A particle in a polyomino of 20 squares

A · B · ·
C D E F G
H I J K L
M N O P Q
R S T · ·

A to T are unit squares. Bound the lowest eigenvalue λ of the continuum −∇² in the lettered region, with ψ = 0 on its walls. Is the five-point finite-difference eigenvalue a bound here?

Bounds are rounded outwards (lower ones down, upper ones up). Gaps and percentages come from the printed bounds.

Enlarging the region lowers λ, so the enclosing 5×5 box gives λ ≥ π²(1/25 + 1/25) ≥ 0.7895. Rounding it into a disc of the same area 20 also lowers it (Faber–Krahn), so λ ≥ 2.4048²π/20 ≥ 0.9084. Along a wall-to-wall chord of length ℓ, the kinetic energy is at least π²/ℓ² per unit probability. Summed over the axis-parallel chords through a point, 1/ℓ² is 1/25 + 1/25 = 2/25 in C, E, H, J, M and O; 1/25 + 1/16 = 41/400 in D, I and N; 1/25 + 1/9 = 34/225 in F, G, K, L, P, Q, R and T; 1/16 + 1/9 = 25/144 in S; 1/25 + 1 = 26/25 in A and B. So λ ≥ 2π²/25 ≥ 0.7895.

The inscribed 5×3 rectangle CDEFGHIJKLMNOPQ gives λ ≤ 34π²/225 ≤ 1.492. A better trial state mixes the normalized ground states of two rectangles, each extended by zero: u₁ on CDEFGHIJKLMNOPQ (5×3, level 1.492) and u₂ on CDEHIJMNORST (3×4, level 1.714). Where they overlap, (∫uᵢuⱼ, ∫∇uᵢ·∇uⱼ) is (0.652, 0.661) for u₁u₂. These are rounded to the safe side, and ψ = 5u₁ + 3u₂ has ∫ψ² ≥ 53.56 and ∫|∇ψ|² ≤ 72.556, so λ ≤ 1.355.

Hersch's method gives each shared edge its own number p, and adds p∫ψ² over that edge to the energy on one side and −p∫ψ² on the other, which changes nothing in total. Each square then separates into intervals with these Robin coefficients at their ends (∞ at walls), and λ is at least the lowest square's level. The table gives each interval's two coefficients and its ground state, with rounded constants and coordinates measured within the square, and adds up the exact levels, each rounded down.

square | x ends: ground state | y ends: ground state | level ≥
A | (∞, ∞): sin(πx) | (−2.96, ∞): sinh(2.94(1−y)) | 9.869 − 8.665 = 1.204
B | (∞, ∞): sin(πx) | (−2.96, ∞): sinh(2.94(1−y)) | 9.869 − 8.665 = 1.204
C | (∞, −0.63): sin(1.02x) | (−0.69, 2.96): sin(0.359(1−y) + 0.12) | 1.031 + 0.129 = 1.160
D | (0.63, −0.36): sin(0.199x + 0.31) | (−0.6, ∞): sin(1.05(1−y)) | 0.039 + 1.108 = 1.147
E | (0.36, 0.51): cos(0.898x − 0.38) | (−0.59, 2.96): sin(0.587(1−y) + 0.20) | 0.806 + 0.344 = 1.150
F | (−0.51, 0.94): sinh(0.208(1−x) + 0.22) | (−0.56, ∞): sin(1.10(1−y)) | −0.044 + 1.209 = 1.165
G | (−0.94, ∞): sin(0.422(1−x)) | (−0.65, ∞): sin(0.990(1−y)) | 0.177 + 0.979 = 1.156
H | (∞, −0.82): sin(0.722x) | (0.07, 0.69): cos(0.799y − 0.087) | 0.520 + 0.639 = 1.159
I | (0.82, −0.09): cos(0.724x − 0.85) | (0.11, 0.6): cos(0.789y − 0.14) | 0.524 + 0.622 = 1.146
J | (0.09, 0.33): cos(0.627x − 0.14) | (0.24, 0.59): cos(0.867y − 0.27) | 0.393 + 0.752 = 1.145
K | (−0.33, 1): sin(0.526(1−x) + 0.48) | (0.39, 0.56): cos(0.935y − 0.40) | 0.276 + 0.874 = 1.150
L | (−1, ∞): (1−x) | (0.62, 0.65): cos(1.07y − 0.52) | 1.146
M | (∞, −0.79): sin(0.777x) | (0.82, −0.07): cos(0.742y − 0.84) | 0.604 + 0.549 = 1.153
N | (0.79, 0.02): cos(0.802x − 0.78) | (0.84, −0.11): cos(0.714y − 0.87) | 0.643 + 0.509 = 1.152
O | (−0.02, 0.75): cos(0.755x + 0.026) | (1.37, −0.24): sin(0.759y + 0.51) | 0.570 + 0.575 = 1.145
P | (−0.75, 0.97): sinh(0.688(1−x) + 0.89) | (∞, −0.39): sin(1.27y) | −0.474 + 1.622 = 1.148
Q | (−0.97, ∞): sin(0.299(1−x)) | (∞, −0.62): sin(1.03y) | 0.089 + 1.057 = 1.146
R | (∞, −0.78): sin(0.795x) | (∞, −0.82): sin(0.722y) | 0.631 + 0.520 = 1.151
S | (0.78, 0.06): cos(0.828x − 0.76) | (∞, −0.84): sin(0.682y) | 0.685 + 0.464 = 1.149
T | (−0.06, ∞): sin(1.53(1−x)) | (∞, −1.37): sinh(1.09y) | 2.345 − 1.196 = 1.149

Hence λ ≥ 1.145, set by J and O. Subdividing tightens this. Each row below uses the optimal p on its grid for the lower bound, and Rayleigh–Ritz with piecewise biquadratic functions for the upper one. Graded parts grow as 1:3:5:… from both ends.

parts per side | numbers p | functions | lower | upper | gap/upper | time
1 | 29 | 59 | 1.149 | 1.204 | 4.6% | 9 ms
2 equal | 138 | 277 | 1.167 | 1.198 | 2.6% | 20 ms
4 equal | 596 | 1193 | 1.180 | 1.195 | 1.3% | 50 ms
8 equal | 2472 | 4945 | 1.1878 | 1.1941 | 0.53% | 0.2 s
8 graded | 2472 | 4945 | 1.1903 | 1.1936 | 0.28% | 0.2 s
16 graded | 10064 | 20129 | 1.19250 | 1.19341 | 0.076% | 1.3 s

The certificate's 1.145 closes 83% of the gap between Faber–Krahn's 0.9084 and the upper bound 1.19341.

On a box, the five-point Laplacian always underestimates λ. On this region it gives, in floating point:

spacing | inner points | eigenvalue | verdict
1/2 | 59 | 1.21588 | too high
1/3 | 148 | 1.20996 | too high
1/4 | 277 | 1.20590 | too high
1/6 | 655 | 1.20141 | too high
1/8 | 1193 | 1.19913 | too high
1/12 | 2749 | 1.19690 | too high
1/16 | 4945 | 1.19584 | too high
1/24 | 11257 | 1.19486 | too high

So it is not a lower bound here.